Two-electron density-matrix bounds for the s-tetrazine radical anion (C₂H₂N₄⁻) with C–H at 1.9 Å, (9e, 9o)

The model geometry is planar D2h, with these bond lengths in Å: C1–N1, C1–N4, C2–N2, C2–N3 1.32; N1–N2, N3–N4 1.39; C1–H1, C2–H2 1.09. Angle: N2–N1–C1 115°. From there C1–H1 and C2–H2 are set to 1.9 Å, the pieces moving rigidly. H is the Coulomb Hamiltonian of 9 electrons in the 9 natural orbitals of a ²Au CASSCF/6-31G solution, with 17 inner orbitals (5 ag, 3 b₃g, 4 b₁u, 4 b₂u, 1 b₃u) kept full. This finite model is defined by its integrals in double precision, and its lower bounds say nothing about the continuum.

Orbitals (D2h labels; main atomic weights):
1 (b₁g): π(N–N); N 2p 99%
2 (b₂g): π(C–N); C 2p 59%, N 2p 41%
3 (b₁u): σ(C–H); H 1s 46%, C 2p 39%
4 (ag): σ(C–H); H 1s 59%, C 2p 28%
5 (au): π*(N–N); N 2p 98%
6 (b₁u): σ*(C–H); H 1s 54%, C 2p 31%
7 (ag): σ*(C–H); H 1s 40%, C 2p 35%
8 (b₃u): π*(C–N); C 2p 65%, N 2p 35%
9 (b₂g): π*(C–N, N–N); N 2p 59%, C 2p 40%

The determinant Φ with occupations |222210000⟩ and unpaired spins up lies at −294.1428 hartree. E is H's lowest doublet eigenvalue, in millihartree (mEh) from there, and −E will be called the correlation energy. How closely does each positivity condition bound E, and what does it forbid?

Energy bounds are rounded outwards (lower ones down, upper ones up). The gaps and percentages that follow come from the printed numbers, and are rounded down where marked ≥.

⟨H⟩ is linear in the one- and two-electron density matrices (the moments), so its minimum under conditions that every state obeys is a lower bound, here certified in interval arithmetic. The minimizing moments are called the optimum. With annihilators a, occupations n = a†a and their total N, ⟨B†B⟩ ≥ 0 for any linear combination B of monomials aa (D), a†a† (Q) or a†a (G). For aaa (T1) or a†aa (T2), the three-electron terms cancel in ⟨B†B + BB†⟩ ≥ 0. With S_z = S = 1/2, the sum rules are ⟨X(N↑ − 5)⟩ = ⟨X(N↓ − 4)⟩ = ⟨XS₊⟩ = 0 for X = 1 or a†a. They fix 10 ↑↑, 20 ↑↓ and 6 ↓↓ electron pairs, and 6, 20 and 10 hole pairs. The 735 distinct moments fill blocks of these sizes.
operators | Ag | B₁g | B₂g | B₃g | Au | B₁u | B₂u | B₃u
D, Q, ΔS_z = 0 | 15 | 8 | 12 | 6 | 8 | 14 | 6 | 12
D, Q, ΔS_z = ±1 | 3 | 4 | 6 | 3 | 4 | 7 | 3 | 6
G, ΔS_z = 0 | 30 | 16 | 24 | 12 | 16 | 28 | 12 | 24
G, ΔS_z = ±1 | 15 | 8 | 12 | 6 | 8 | 14 | 6 | 12
T1, ΔS_z = ±1/2 | 46 | 35 | 43 | 36 | 35 | 46 | 36 | 47
T1, ΔS_z = ±3/2 | 10 | 9 | 9 | 12 | 9 | 10 | 12 | 13
T2, ΔS_z = ±1/2 | 156 | 114 | 147 | 108 | 114 | 156 | 108 | 150
T2, ΔS_z = ±3/2 | 46 | 35 | 43 | 36 | 35 | 46 | 36 | 47

H couples Φ by V = 167 mEh to a function with occupations |221111100⟩ that lies Δ = 1049 above it, so those two alone reach about Δ/2 − √(V² + Δ²/4) = −26. Full CI (1,084 ²Au functions) gives a state Ψ with the leading weights |222210000⟩ 0.779, |221111100⟩ 0.070, |222012000⟩ 0.029, |212210001⟩ 0.018, |220212000⟩ 0.017, |222010200⟩ 0.014 and occupations 1.961, 1.936, 1.841, 1.816, 1.000, 0.190, 0.152, 0.054, 0.049. Ψ proves E ≤ −160.225 and is numerically exact, so a lower bound's gap to that is its own slack. Among cheaper upper bounds, CISD (63 functions) gives −138, CISDT (264 functions) gives −144.4 and CISDTQ (635 functions) gives −158.86, with excitations counted by orbital occupations.

In the ladder, Pauli caps each spin orbital at one electron. An eigenvalue is the least value of a condition's mean square over B with coefficients of norm 1, and the last column has those below −10⁻⁵ of the next two conditions, at each optimum.
conditions | E ≥ | gap | gap over −E | seconds | eigenvalues
D | −3919 | 3758.775 | 2346% | 0.3 | Q −3.5, G −16
D+Pauli | −2691 | 2530.775 | 1580% | 0.2 | Q −1.0, G −6.4
DQ | −1569 | 1408.775 | 879% | 0.2 | G −3.1, T1 −0.45
DG | −199.0 | 38.775 | 24% | 0.3 | Q −0.075, T1 −0.097
DQG | −190.1 | 29.875 | 19% | 0.5 | T1 −0.038, T2 −0.056
DQG+T1 | −170.41 | 10.185 | 6.4% | 1.0 | T2 −0.011
DQG+T2 | −161.696 | 1.471 | 0.92% | 7.5 | T1 −0.00045
DQG+T1+T2 | −161.634 | 1.409 | 0.88% | 6.2 | –

D alone lets orbital 3 [σ(C–H)] hold 4.13 electrons, and Pauli closes 33% of the D gap.

The D+Pauli optimum violates Q, for example on orbitals 3 [σ(C–H)] and 6 [σ*(C–H)]. For B = a†₃↑a†₆↑, B†B = (1−n₃↑)(1−n₆↑) = 1 − n₃↑ − n₆↑ + n₃↑n₆↑ has the mean 0.034 in Ψ, but −1.000 in that optimum. In all, Q closes 44% of the D+Pauli gap. Imposing this inequality alone gains next to nothing. All of Q on these 2 orbitals gives E ≥ −2655, or 3.2% of the gain from Q.

The DQ optimum violates G, for example on orbitals 2 [π(C–N)] and 5 [π*(N–N)]. Take B₁ = a†₅↓a₂↓ and B₂ = a†₂↑a₅↑.
rounded mean of | Ψ | DQ
B₁†B₁ = n₂↓(1−n₅↓) = n₂↓ − n₂↓n₅↓ | 0.953 | 0.093
B₂†B₂ = (1−n₂↑)n₅↑ = n₅↑ − n₂↑n₅↑ | 0.018 | 0.070
B₁†B₂ = a†₂↓a₅↓a†₂↑a₅↑ = a†₂↑a†₂↓a₅↓a₅↑ | −0.003 | −0.822
In the last column the cross term's size exceeds the Cauchy–Schwarz limit √(0.093×0.070) = 0.081. For B = B₁ + B₂, ⟨B†B⟩ = 0.093 + 0.070 − 2×0.822 = −1.481, against 0.965 in Ψ. In all, G closes 98% of the DQ gap. Imposing this 2×2 block alone gives E ≥ −1545, or 1.7% of the gain from G. All of G on these 2 orbitals gives E ≥ −1527, or 3.0% of that gain.

The DG optimum violates Q, for example on orbitals 1 [π(N–N)], 4 [σ(C–H)], 5 [π*(N–N)] and 6 [σ*(C–H)]. Take B₁ = a†₄↑a†₆↓ and B₂ = a†₁↓a†₅↑.
rounded mean of | Ψ | DG
B₁†B₁ = (1−n₄↑)(1−n₆↓) = 1 − n₄↑ − n₆↓ + n₄↑n₆↓ | 0.033 | 0.015
B₂†B₂ = (1−n₁↓)(1−n₅↑) = 1 − n₁↓ − n₅↑ + n₁↓n₅↑ | 0.012 | −0.009
B₁†B₂ = a₆↓a₄↑a†₁↓a†₅↑ = a†₁↓a†₅↑a₆↓a₄↑ | 0.000 | 0.035
The last column's −0.009 for B₂ is already impossible, and the cross term makes it worse. For B = B₁ − B₂, ⟨B†B⟩ = 0.015 − 0.009 − 2×0.035 = −0.064, against 0.045 in Ψ. In all, Q closes 23% of the DG gap. Imposing this 2×2 block alone gains next to nothing. All of Q on these 4 orbitals gives E ≥ −198.7, or 3.4% of the gain from Q.

The DQG optimum violates T1, for example on orbitals 1 [π(N–N)] and 5 [π*(N–N)]. For B = a₅↓a₅↑a₁↑ (braces are anticommutators), {B†, B} = n₁↑n₅↑n₅↓ + (1−n₁↑)(1−n₅↑)(1−n₅↓) = 1 − n₁↑ − n₅↑ − n₅↓ + n₁↑n₅↑ + n₁↑n₅↓ + n₅↑n₅↓ has the mean 0.006 in Ψ, but −0.016 in that optimum. In all, T1 closes 66% of the DQG gap. Imposing this inequality alone gives E ≥ −189.7, or 2.0% of the gain from T1. All of T1 on these 2 orbitals gives E ≥ −189.7, or 2.0% of that gain.

The DQG optimum violates T2, for example on orbitals 2 [π(C–N)], 5 [π*(N–N)] and 6 [σ*(C–H)]. For B = a†₆↑a₅↓a₂↓, {B†, B} = n₂↓n₅↓(1−n₆↑) + (1−n₂↓)(1−n₅↓)n₆↑ = n₆↑ + n₂↓n₅↓ − n₂↓n₆↑ − n₅↓n₆↑ has the mean 0.004 in Ψ, but −0.014 in that optimum. In all, T2 closes 95% of the DQG gap. Imposing this inequality alone gains next to nothing. All of T2 on these 3 orbitals gains next to nothing.

The DQG+T1 optimum violates T2, for example on orbitals 1 [π(N–N)], 2 [π(C–N)], 5 [π*(N–N)], 8 [π*(C–N)] and 9 [π*(C–N, N–N)]. Take B₁ = a†₉↓a₅↑a₂↑, B₂ = a†₁↓a₉↑a₈↑ and B₃ = a†₉↓a₉↑a₅↑, with {B₁†, B₂} = 0.
rounded mean of | Ψ | DQG+T1
{B₁†, B₁} = n₂↑n₅↑(1−n₉↓) + (1−n₂↑)(1−n₅↑)n₉↓ = n₉↓ + n₂↑n₅↑ − n₂↑n₉↓ − n₅↑n₉↓ | 0.9469 | 0.9301
{B₂†, B₂} = (1−n₁↓)n₈↑n₉↑ + n₁↓(1−n₈↑)(1−n₉↑) | 0.9359 | 0.9273
{B₃†, B₃} = n₅↑n₉↑(1−n₉↓) + (1−n₅↑)(1−n₉↑)n₉↓ | 0.0094 | 0.0062
{B₁†, B₃} = −[n₅↑(1−n₉↓) − (1−n₅↑)n₉↓]a†₂↑a₉↑ = −(n₅↑ − n₉↓)a†₂↑a₉↑ | 0.0599 | 0.0603
{B₂†, B₃} = [n₉↑ + (1−n₉↑)]a†₈↑a†₉↓a₅↑a₁↓ = a†₈↑a†₉↓a₅↑a₁↓ | −0.0631 | −0.0728
For B = B₁ − B₂ − 11B₃, the last column gives ⟨B†B + BB†⟩ = 0.9301 + 0.9273 + 121×0.0062 − 22×0.0603 − 22×0.0728 = −0.3206, against 0.3142 in Ψ. In all, T2 closes 86% of the DQG+T1 gap. Imposing this 3×3 block alone gives E ≥ −170.31, or 1.1% of the gain from T2. All of T2 on these 5 orbitals gives E ≥ −169.21, or 14% of that gain.

The optima's moments, here and above, are uncertified. In this selection, n with no arrow counts both spins, and S is an orbital's spin.
rounded mean of | Ψ | DQG+T1+T2 | DQG+T1 | DQG | DQ
n₁ | 1.961 | 1.957 | 1.948 | 1.924 | 1.023
n₂ | 1.936 | 1.932 | 1.922 | 1.900 | 0.999
n₃ | 1.841 | 1.840 | 1.838 | 1.836 | 1.000
n₄ | 1.816 | 1.813 | 1.793 | 1.772 | 1.000
n₅ | 1.000 | 0.998 | 0.994 | 0.949 | 0.999
n₆ | 0.190 | 0.194 | 0.221 | 0.272 | 1.000
n₇ | 0.152 | 0.154 | 0.160 | 0.164 | 1.000
n₈ | 0.054 | 0.060 | 0.068 | 0.104 | 1.000
n₉ | 0.049 | 0.052 | 0.055 | 0.078 | 0.980
a†₆↑a†₆↓a₄↓a₄↑ | −0.170 | −0.173 | −0.187 | −0.194 | −0.251
a†₆↑a†₆↓a₃↓a₃↑ | −0.132 | −0.131 | −0.119 | −0.108 | 0.330
a†₇↑a†₇↓a₃↓a₃↑ | −0.124 | −0.122 | −0.127 | −0.131 | −0.418
S₃·S₄ | −0.056 | −0.055 | −0.050 | −0.045 | 0.208
S₆·S₇ | −0.056 | −0.055 | −0.051 | −0.046 | 0.411

So −161.634 ≤ E ≤ −160.225. CISD provably holds at least 138/190.1 ≥ 72.5% of the correlation energy by DQG, and 138/161.634 ≥ 85.3% by DQG+T1+T2.